LiH₃⁵⁺ as a chain with a short middle bond: a lower bound from the local energy of a combination of Slater functions

An electron moves around these fixed nuclei, with positions (x, y, z) in bohr:
  1: charge 3 at (0, 0, −0.29)
  2: charge 1 at (0, 0, 1.27)
  3: charge 1 at (0, 0, 2.47)
  4: charge 1 at (0, 0, 4.03)
E is the ground-state energy. In atomic units, without the constant repulsion between the nuclei, H = −∇²/2 + V, where V is the sum over the nuclei of −(charge)/(distance from the nucleus). Write Δ for ∇².
A variational calculation with many Gaussians gives E ≈ −5.747 (computed). The task is to prove a lower bound without a basis set.

Terms that are alike share a coefficient, and are written as sums:
  Σ is over all the nuclei
  Σ_A is over nucleus 1
  Σ_B is over nucleus 2
  Σ_C is over nucleus 3
  Σ_D is over nucleus 4
  Σ_K is over the pair (2, 3), 1.2 apart
  Σ_L is over the pair (1, 2), 1.6 apart
  Σ_M is over the pair (3, 4), 1.6 apart
Inside a sum, a is the electron's distance from the first nucleus and b from the second. So |∇a| = 1 and Δa = 2/a, and c = ∇a·∇b is the cosine of the angle between the directions to the two nuclei. Also r² = x² + y² + z².

For a positive function P, which may have cusps but no kink across a surface, the local energy of φ = P is
  W = Hφ/φ = V − ΔP/(2P).
For any state ψ, integration by parts gives ⟨ψ|H − W|ψ⟩ = ∫|∇ψ − ψ∇φ/φ|²/2 ≥ 0, so E ≥ inf W (Barta's inequality). If P is a linear combination of fixed functions, W ≥ a given bound is one linear constraint on the coefficients for each point, so the best bound comes from linear programs, and needs no integrals. Only a few constraints are active. Adding a multiple of f to P changes W at the rate ((V − W)f − Δf/2)/P. The sum of these rates, weighted by the active constraints' Lagrange multipliers, is the rate at which the best bound starts to change, so it gives the coefficient's sign. The exception is an f that outgrows P far away, as a negative coefficient would then make P negative. Limits are for ε → 0⁺. Where W diverges, the constraint is that its leading coefficient is not negative, and the rates are those of that coefficient. The rates use the printed coefficients. Multipliers and optimized values are only computed. The multipliers add up to 1, apart from those where W diverges, and negligible ones are left out. “Proved” means that P > 0 and W ≥ the bound were verified for all configurations by interval arithmetic on boxes, with 1/r as a coordinate far away, and with each pole bounded through its coefficient. Proved bounds are rounded down, and the gaps and their percentages come from the bounds and E as printed.

Far away, W tends to −k²/2 if P falls off as exp(−kr), so the bound can only approach E if k ≤ √(−2E) ≈ 3.39. Start with equal orbitals on all the nuclei, P = Σ(exp(−3a)). At a nucleus, W has a pole with coefficient 3/P minus the charge. For one nucleus of each kind:
  nucleus 1: P ≈ 1.010, coefficient −0.030
  nucleus 2: P ≈ 1.037, coefficient 1.893
  nucleus 3: P ≈ 1.037, coefficient 1.893
  nucleus 4: P ≈ 1.010, coefficient 1.970
A negative pole leaves W unbounded below, so this gives no bound.

Each new term comes from a scan of simple ones, with exponents and constants sized from the variational calculation. Every candidate in turn is added, with all the coefficients roughly optimized, and is set aside if that fails or makes them very large. One of the rest is picked by how close its bound comes to the computed E, with a penalty for a long formula. The other candidates shown are sampled afterwards, favouring those that gain, but leaving out any that beat it or nearly tie. Pairs of the candidates shown are tried too, though some may be skipped. A pair is kept only if it looks clearly better than those tried that include the term picked and have no tiny coefficient. The search also tries dropping a term that it added earlier. These tries are reported only when they are adopted.

Round 1. About 120 candidates are tried for a term βf, including these:
  f = Σ_L(exp(−1.5a − 3b)), Δf = Σ_L((−3/a − 6/b + 11.25 + 9c) exp(−1.5a − 3b)).
  f = Σ_L(ab exp(−1.5a − 1.5b)), Δf = Σ_L((2a/b + 2b/a − 6a − 6b + 2c + 4.5ab − 3ac − 3bc + 4.5abc) exp(−1.5a − 1.5b)). It outgrows P far away, so β ≥ 0.
  f = Σ_B(a² exp(−4a)), Δf = Σ_B((6 − 24a + 16a²) exp(−4a)).
  f = Σ_L((a − b)² exp(−1.5a − 1.5b)), Δf = Σ_L((4(a − b)/a − 3(a − b)²/a − 4(a − b)/b − 3(a − b)²/b + 4(1 − c) + 4.5(1 + c)(a − b)²) exp(−1.5a − 1.5b)).
  f = Σ_M(ab exp(−2a − 2b)), Δf = Σ_M((2a/b + 2b/a − 8a − 8b + 2c + 8ab − 4ac − 4bc + 8abc) exp(−2a − 2b)).
  f = Σ_L(exp(−5a − 5b)), Δf = Σ_L((−10/a − 10/b + 50 + 50c) exp(−5a − 5b)).
With all the coefficients optimized again:
  f | best β | bound
  Σ_L(exp(−1.5a − 3b)) | −2.1 | −9.2
  Σ_L(ab exp(−1.5a − 1.5b)) | no bound
  Σ_B(a² exp(−4a)) | −2.0 | −9.8
  Σ_L((a − b)² exp(−1.5a − 1.5b)) | −0.56 | −6.7
  Σ_M(ab exp(−2a − 2b)) | no bound
  Σ_L(exp(−5a − 5b)) | 35 | −6.6
Keep Σ_L(exp(−5a − 5b)), so that P = Σ(exp(−3a)) + β Σ_L(exp(−5a − 5b)).
With β = 40, E ≥ −6.57 is proved, which leaves a gap of 0.82 to the computed E.
At the optimum, the active constraints are:
  (1) (0.49, 0, 0.35), 0.81 from nucleus 1: multiplier 1
  (2) (ε, 0, −0.29), on nucleus 1: the coefficient of 1/ε in W, multiplier 2.1

Round 2. About 120 candidates are tried for a term γf, including these:
  f = Σ_L((a − b)² exp(−1.5a − 1.5b)).
  f = Σ_K((a + b) exp(−1.5a − 1.5b)), Δf = Σ_K((2/a + 2/b − 12 − 3a/b − 3b/a + 4.5a + 4.5b − 6c + 4.5ac + 4.5bc) exp(−1.5a − 1.5b)). It outgrows P far away, so γ ≥ 0.
  f = Σ_K((a² − b²) exp(−4a)), Δf = Σ_K((−24a + 8b²/a + 16a² − 16b² + 16bc) exp(−4a)).
  f = Σ_L((a² − b²) exp(−10a)), Δf = Σ_L((−60a + 20b²/a + 100a² − 100b² + 40bc) exp(−10a)).
  f = Σ_L(exp(−2.4a − 0.6b)), Δf = Σ_L((−4.8/a − 1.2/b + 0.36(17 + 8c)) exp(−2.4a − 0.6b)).
  f = Σ_A(a exp(−10a)), Δf = Σ_A((2/a − 40 + 100a) exp(−10a)).
With all the coefficients optimized again:
  f | rates at (1), (2) | weighted sum | best γ | bound
  Σ_L((a − b)² exp(−1.5a − 1.5b)) | −1.1, −0.051 | −1.2 | −0.31 | −6.30
  Σ_K((a + b) exp(−1.5a − 1.5b)) | 0.0461, −0.0194 | 0.0054 | no gain (meaning under about 1% of what is left to gain)
  Σ_K((a² − b²) exp(−4a)) | 0.28, 0.030 | 0.34 | 0.31 | −6.46
  Σ_L((a² − b²) exp(−10a)) | 0.093, −17 | −36 | −0.00057 | −6.54
  Σ_L(exp(−2.4a − 0.6b)) | 1.3, −0.23 | 0.82 | 0.035 | −6.54
  Σ_A(a exp(−10a)) | −0.047, −0.97 | −2.1 | −0.33 | −6.52
Keep Σ_L((a − b)² exp(−1.5a − 1.5b)), so that P = Σ(exp(−3a)) + β Σ_L(exp(−5a − 5b)) + γ Σ_L((a − b)² exp(−1.5a − 1.5b)).
With γ = −0.3 and β = 20, E ≥ −6.31 is proved, which leaves a gap of 0.56.
At the optimum, the active constraint is:
  (1) (0.35, 0, 0.06), 0.49 from nucleus 1: multiplier 1

Round 3. About 120 candidates are tried for a term δf, including these:
  f = Σ_K(exp(−0.6a − 2.4b)), Δf = Σ_K((−1.2/a − 4.8/b + 0.36(17 + 8c)) exp(−0.6a − 2.4b)).
  f = Σ_B(exp(−3a)), Δf = Σ_B((9 − 6/a) exp(−3a)).
  f = Σ_M((b² − a²) exp(−4b)), Δf = Σ_M((8a²/b − 24b − 16a² + 16ac + 16b²) exp(−4b)).
  f = Σ_K(b² exp(−3a)), Δf = Σ_K((6 − 6b²/a + 9b² − 12bc) exp(−3a)). It outgrows P far away, so δ ≥ 0.
  f = Σ_M(exp(−1.5a − 1.5b)/(a + b)), Δf = Σ_M((−3/(a(a + b)) − 3/(b(a + b)) + 4.5(1 + c)/(a + b) − 2/(a(a + b)²) − 2/(b(a + b)²) + 6(1 + c)/(a + b)² + 4(1 + c)/(a + b)³) exp(−1.5a − 1.5b)).
  f = z² exp(−4√(0.5 + r²)), Δf = (2 + 16r²z²/(0.5 + r²) + 4r²z²/((0.5 + r²)√(0.5 + r²)) − 28z²/√(0.5 + r²)) exp(−4√(0.5 + r²)).
  f = Σ_L((a − b) exp(−3a)), Δf = Σ_L((2/a − 2/b − 12 + 6b/a + 9a − 9b + 6c) exp(−3a)).
With all the coefficients optimized again:
  f | rate at (1) | best δ | bound
  Σ_K(exp(−0.6a − 2.4b)) | −0.024 | −0.64 | −6.29
  Σ_B(exp(−3a)) | −0.32 | −0.83 | −6.02
  Σ_M((b² − a²) exp(−4b)) | −0.000034 | no gain
  Σ_K(b² exp(−3a)) | −0.79 | no gain
  Σ_M(exp(−1.5a − 1.5b)/(a + b)) | −0.00024 | no gain
  z² exp(−4√(0.5 + r²)) | −0.17 | −1.9 | −6.17
  Σ_L((a − b) exp(−3a)) | 2.8 | 0.011 | −6.28
Keep Σ_B(exp(−3a)), so that P = Σ(exp(−3a)) + β Σ_L(exp(−5a − 5b)) + γ Σ_L((a − b)² exp(−1.5a − 1.5b)) + δ Σ_B(exp(−3a)).
With δ = −0.83, γ = −0.2 and β = 10, E ≥ −6.03 is proved, which leaves a gap of 0.28.
At the optimum, the active constraints are:
  (1) (0.319, 0, 0.052), 0.47 from nucleus 1: multiplier 0.91
  (2) (0.68, 0, 0.97), 0.74 from nucleus 2: multiplier 0.09

Round 4. So far k = 3. Try other values in P = Σ(exp(−ka)) + β Σ_L(exp(−5a − 5b)) + γ Σ_L((a − b)² exp(−0.5ka − 0.5kb)) + δ Σ_B(exp(−ka)), optimizing the coefficients for each:
  k = 2.4: set aside (meaning that the optimization failed, or made a coefficient far larger)
  k = 2.7: −9.908
  k = 2.9: −6.693
  k = 3: −6.023
  k = 3.1: −6.135
  k = 3.3: −6.440
So k stays at 3.

Round 5. About 120 candidates are tried for a term ηf, including these:
  f = Σ_L(exp(−3a − 1.5b)), Δf = Σ_L((−6/a − 3/b + 11.25 + 9c) exp(−3a − 1.5b)).
  f = z² exp(−4√(0.2 + r²)), Δf = (2 + 16r²z²/(0.2 + r²) + 4r²z²/((0.2 + r²)√(0.2 + r²)) − 28z²/√(0.2 + r²)) exp(−4√(0.2 + r²)).
  f = Σ_M(ab exp(−2a − 2b)).
  f = Σ_K(exp(−3a)/(1 + b)), Δf = Σ_K((−6/(a(1 + b)) + 9/(1 + b) − 2/(b(1 + b)²) + 6c/(1 + b)² + 2/(1 + b)³) exp(−3a)).
  f = Σ_L(exp(−2a − 2b)), Δf = Σ_L((−4/a − 4/b + 8 + 8c) exp(−2a − 2b)).
With all the coefficients optimized again:
  f | rates at (1), (2) | weighted sum | best η | bound
  Σ_L(exp(−3a − 1.5b)) | 0.39, −0.027 | 0.35 | 0.59 | −5.889
  z² exp(−4√(0.2 + r²)) | −0.43, 0.54 | −0.34 | −0.26 | −5.978
  Σ_M(ab exp(−2a − 2b)) | −0.00065, −0.014 | −0.0019 | no gain
  Σ_K(exp(−3a)/(1 + b)) | −0.13, 0.49 | −0.074 | −0.096 | −6.016
  Σ_L(exp(−2a − 2b)) | 0.28, 0.51 | 0.30 | 0.28 | −5.963
Keep Σ_L(exp(−3a − 1.5b)), so that P = Σ(exp(−3a)) + β Σ_L(exp(−5a − 5b)) + γ Σ_L((a − b)² exp(−1.5a − 1.5b)) + δ Σ_B(exp(−3a)) + η Σ_L(exp(−3a − 1.5b)).
With η = 0.6, δ = −0.75, γ = −0.24 and β = −5, E ≥ −5.893 is proved, which leaves a gap of 0.15.
At the optimum, the active constraints are:
  (1) (0.46, 0, −0.11), 0.49 from nucleus 1: multiplier 0.8
  (2) (1.04, 0, 1.06), 1.1 from nucleus 2: multiplier 0.2
  (3) (ε, 0, −0.29), on nucleus 1: the coefficient of 1/ε in W, multiplier 3.1

Round 6. About 110 candidates are tried for a term ζf, including these:
  f = Σ_M(exp(−1.5a − 1.5b)/(a + b)).
  f = Σ_C(exp(−3a)), Δf = Σ_C((9 − 6/a) exp(−3a)).
  f = Σ_L((a + b) exp(−1.5a − 1.5b)), Δf = Σ_L((2/a + 2/b − 12 − 3a/b − 3b/a + 4.5a + 4.5b − 6c + 4.5ac + 4.5bc) exp(−1.5a − 1.5b)). It outgrows P far away, so ζ ≥ 0.
  f = Σ_M((b − a) exp(−3b)), Δf = Σ_M((−2/a + 2/b − 12 + 6a/b − 9a + 9b + 6c) exp(−3b)).
  f = Σ_B(a³ exp(−3a)), Δf = Σ_B((12a − 24a² + 9a³) exp(−3a)). It outgrows P far away, so ζ ≥ 0.
With all the coefficients optimized again:
  f | rates at (1), (2), (3) | weighted sum | best ζ | bound
  Σ_M(exp(−1.5a − 1.5b)/(a + b)) | −0.00014, −0.012, −0.000010 | −0.0025 | −0.55 | −5.888
  Σ_C(exp(−3a)) | −0.0080, −0.12, −0.00076 | −0.033 | −0.97 | −5.854
  Σ_L((a + b) exp(−1.5a − 1.5b)) | 0.23, 4.9, −0.32 | 0.17 | no gain
  Σ_M((b − a) exp(−3b)) | −0.00013, −0.0052, −0.000011 | −0.0012 | no gain
  Σ_B(a³ exp(−3a)) | −0.097, 9.0, −0.11 | 1.4 | 0.016 | −5.879
Keep Σ_C(exp(−3a)), so that P = Σ(exp(−3a)) + β Σ_L(exp(−5a − 5b)) + γ Σ_L((a − b)² exp(−1.5a − 1.5b)) + δ Σ_B(exp(−3a)) + η Σ_L(exp(−3a − 1.5b)) + ζ Σ_C(exp(−3a)).
With ζ = −0.97, η = 0.5, δ = −0.843, γ = −0.2 and β = −7, E ≥ −5.856 is proved, which leaves a gap of 0.11.
At the optimum, the active constraints are:
  (1) (0.5, 0, −0.08), 0.54 from nucleus 1: multiplier 0.859
  (2) (1.1, 0, 1.16), 1.1 from nucleus 2: multiplier 0.12
  (3) (0, 0, −0.07), 0.22 from nucleus 1: multiplier 0.02
  (4) (0, 0, 2.88), 0.41 from nucleus 3: multiplier 0.001
  (5) (ε, 0, −0.29), on nucleus 1: the coefficient of 1/ε in W, multiplier 3

Round 7. About 110 candidates are tried for a term κf, including these:
  f = Σ_D(exp(−3a)/(1 + a)), Δf = Σ_D((−6/(a(1 + a)) + 9/(1 + a) − 2/(a(1 + a)²) + 6/(1 + a)² + 2/(1 + a)³) exp(−3a)).
  f = z² exp(−4√(0.2 + r²)).
  f = z² exp(−3√(0.5 + r²))/(0.5 + r²), Δf = (2/(0.5 + r²) − 21z²/((0.5 + r²)√(0.5 + r²)) − 14z²/(0.5 + r²)² + 9r²z²/(0.5 + r²)² + 15r²z²/((0.5 + r²)²√(0.5 + r²)) + 8r²z²/(0.5 + r²)³) exp(−3√(0.5 + r²)).
  f = Σ_K(ab exp(−2a − 2b)), Δf = Σ_K((2a/b + 2b/a − 8a − 8b + 2c + 8ab − 4ac − 4bc + 8abc) exp(−2a − 2b)).
  f = Σ_C(a³ exp(−3a)), Δf = Σ_C((12a − 24a² + 9a³) exp(−3a)). It outgrows P far away, so κ ≥ 0.
  f = Σ_M((a + b)² exp(−1.5a − 1.5b)), Δf = Σ_M((4(a + b)/a − 3(a + b)²/a + 4(a + b)/b − 3(a + b)²/b + 4(1 + c) − 12(1 + c)(a + b) + 4.5(1 + c)(a + b)²) exp(−1.5a − 1.5b)). It outgrows P far away, so κ ≥ 0.
With all the coefficients optimized again:
  f | rates at (1), (2), (3), (4), (5) | weighted sum | best κ | bound
  Σ_D(exp(−3a)/(1 + a)) | −0.000021, −0.0048, −0.000023, −0.78, −0.0000013 | −0.0014 | no gain
  z² exp(−4√(0.2 + r²)) | −0.30, 0.29, −0.28, −0.0050, −0.030 | −0.32 | −0.099 | −5.838
  z² exp(−3√(0.5 + r²))/(0.5 + r²) | −0.44, 0.37, −0.40, −0.0060, −0.044 | −0.47 | −0.071 | −5.837
  Σ_K(ab exp(−2a − 2b)) | −0.020, 1.5, −0.031, 0.96, −0.0023 | 0.16 | 0.10 | −5.842
  Σ_C(a³ exp(−3a)) | −0.063, 9.0, −0.15, −4.9, −0.016 | 0.97 | 0.024 | −5.843
  Σ_M((a + b)² exp(−1.5a − 1.5b)) | −0.028, 2.4, −0.044, 9.2, −0.0037 | 0.26 | 0.087 | −5.845
Keep z² exp(−3√(0.5 + r²))/(0.5 + r²), so that P = Σ(exp(−3a)) + β Σ_L(exp(−5a − 5b)) + γ Σ_L((a − b)² exp(−1.5a − 1.5b)) + δ Σ_B(exp(−3a)) + η Σ_L(exp(−3a − 1.5b)) + ζ Σ_C(exp(−3a)) + κz² exp(−3√(0.5 + r²))/(0.5 + r²).
With κ = −0.07, ζ = −0.97, η = 0.6, δ = −0.8, γ = −0.22 and β = −9.7, E ≥ −5.84 is proved, which leaves a gap of 0.093.

In all, P = Σ(exp(−3a)) − 9.7 Σ_L(exp(−5a − 5b)) − 0.22 Σ_L((a − b)² exp(−1.5a − 1.5b)) − 0.8 Σ_B(exp(−3a)) + 0.6 Σ_L(exp(−3a − 1.5b)) − 0.97 Σ_C(exp(−3a)) − 0.07z² exp(−3√(0.5 + r²))/(0.5 + r²)
gives E ≥ −5.84. The gap is 1.6% of the binding energy, −E.